Quantum free energy of scalar vibrations on the bilayer Lieb lattice with two types of bond at T = 1/4

The infinite bilayer Lieb lattice has sites A to F in each cell (r₁,r₂). With a bare letter meaning cell 0, the bonds of type 1 are the translates of A–C, A–C(−1,0), A–E, A–E(0,−1), B–D, B–D(−1,0), B–F, B–F(0,−1), C–D and E–F; those of type 2 are the translates of A–B. Each site has one displacement u, with mass 1 and a pinning energy (1/2)u². Bonds have energy ½κ(u − u′)², with κ = 3 on type 1 and 1 on type 2. With ħ and Boltzmann's constant 1, bound W, the excess of the quantum over the classical free energy per mode.

Bounds are rounded outwards (lower ones down, upper ones up), and the gaps between them come from the printed numbers.

W is the mean of g = T ln(sinh y/y), y = 2√x, over the eigenvalues x = ω² of D, the matrix of force constants. As a sum of T ln(1 + x/ν²) over Matsubara frequencies ν, g(x) has derivatives of alternating sign. The absolute entries of D map the site weights (3, 3, 2, 2, 2, 2) to (69, 69, 44, 44, 44, 44), at most 23 times as much, so x ≤ 23, and pinning gives x ≥ 1.

Summing the squares in a row of Dᵏ gives the diagonal of D²ᵏ.
At A and B, D²: 14² + 4×3² + 1² = 233; D⁴: 233² + 4×72² + 28² + 4×12² + 4×9² = 76709; D⁶: 4154² + 4×1482² + 769² + 4×420² + 4×342² + 4×45² + 12×27² = 27822677.
At C, D, E and F, D²: 10² + 3×3² = 127; D⁴: 127² + 2×72² + 60² + 2×12² + 6×9² = 30871; D⁶: 1882² + 2×1482² + 1053² + 2×420² + 6×306² + 6×63² + 6×27² = 9986185.

For k = 0, 1, …, the moments mₖ = ⟨xᵏ⟩ begin 1, 34/3, 487/3, 7918/3, 138451/3, 2533114/3, 47795047/3, 922328518/3. The means of (23 − x)xᵏ begin 35/3, 295/3, 3283/3, 43663/3, 651259/3, 10466575/3. Those of (x − 1)xᵏ begin 31/3, 151, 2477, 43511, 798221, 15087311, and with both factors 260/3, 996, 13460, 202532.

A Gauss, Radau or Lobatto rule replaces the spectrum by a few weighted nodes with the same moments up to order K, fixing none, one or both ends of x's range as nodes. The others are the roots of a polynomial that is orthogonal under the weight which vanishes at those ends. The rule integrates a Hermite interpolant of g, whose remainder has one sign, so rules with a node at 1 give lower bounds and the others upper bounds.
K = 1: Lobatto gives (35/66) g(1) + (31/66) g(23) ≈ 0.079 + 0.779, so W ≥ 0.858.
   Gauss gives g(34/3), so W ≤ 1.034.
K = 2: Radau gives (305/1266) g(1) + (961/1266) g(453/31) ≈ 0.036 + 0.933, so W ≥ 0.969.
   Radau gives (245/306) g(59/7) + (61/306) g(23) ≈ 0.6714 + 0.3308, so W ≤ 1.003.
K = 3: Lobatto gives 0.1548 g(1) + 0.7178 g(747/65) + (262/2057) g(23) ≈ 0.0230 + 0.7488 + 0.2114, so W ≥ 0.9832.
   Gauss, from the roots of 305x² − 7196x + 32043, gives 0.53967 g(5.9569) + 0.46033 g(17.637) ≈ 0.3512 + 0.6419, so W ≤ 0.9931.
K = 4: Radau, from the roots of 1048x² − 28345x + 162987, gives 0.08747 g(1) + 0.56090 g(8.2927) + 0.35163 g(18.754) ≈ 0.01302 + 0.46490 + 0.51067, so W ≥ 0.9885.
   Radau, from the roots of 3485x² − 69965x + 262812, gives 0.42774 g(5.0032) + 0.500638 g(15.0728) + 0.071618 g(23) ≈ 0.24404 + 0.62855 + 0.11884, so W ≤ 0.9915.
K = 5: Lobatto, from the roots of 16361x² − 388745x + 1926588, gives 0.06302 g(1) + 0.48536 g(7.0444) + 0.40358 g(16.716) + 0.04804 g(23) ≈ 0.0094 + 0.3574 + 0.5431 + 0.0797, so W ≥ 0.9896.
   Gauss, from the roots of 11869x³ − 416984x² + 4151047x − 10681044, gives 0.29763 g(3.9921) + 0.44708 g(11.447) + 0.25529 g(19.693) ≈ 0.1427 + 0.4651 + 0.3829, so W ≤ 0.9907.
K = 6: Radau, from the roots of 32107x³ − 1285440x² + 15487586x − 53380479, gives 0.04555 g(1) + 0.39539 g(5.9428) + 0.3694978 g(13.75665) + 0.189559 g(20.3367) ≈ 0.00678 + 0.25682 + 0.43609 + 0.29034, so W ≥ 0.99003.
   Radau, from the roots of 1077328x³ − 33136643x² + 282179779x − 614137380, gives 0.218214 g(3.35216) + 0.424082 g(9.49394) + 0.324604 g(17.9121) + 0.0331000 g(23) ≈ 0.09111 + 0.38706 + 0.45733 + 0.05493, so W ≤ 0.99043.

Gaps are relative to the last row's midpoint, W ≈ 0.990, and some odd K are skipped.
K | W ≥ | W ≤ | gap/W
6 | 0.99003 | 0.99043 | 0.040%
7 | 0.99013 | 0.99030 | 0.017%
8 | 0.990200 | 0.990260 | 0.0061%
10 | 0.9902342 | 0.9902432 | 0.00091%
12 | 0.9902372 | 0.9902389 | 0.00017%
13 | 0.99023771 | 0.99023839 | 6.9×10⁻⁵%
These rules and 20 exact moments took 0.1 s. The Wigner–Kirkwood series begins 17/9 − 487/135 + 126688/8505 − 1107608/14175 ≈ −64.96, with growing terms. Over a range of T, K = 8 gives:
T | W ≥ | W ≤
1 | 0.426900 | 0.426901
1/2 | 0.704769 | 0.704771
1/4 | 0.990200 | 0.990260
1/8 | 1.21762 | 1.21789
1/16 | 1.37458 | 1.37499

Doubling the mass of every F changes the moments to 1, 21/2, 436/3, 9227/4, 472801/12, …, and K = 13 then gives 0.9307457 ≤ W′ ≤ 0.9307470. The reduced isotopic partition-function ratio r per F has ln r = 6(W − W′)/T, so 1.427777 ≤ ln r ≤ 1.427825, where Bigeleisen and Mayer's first-order formula gives 3.33.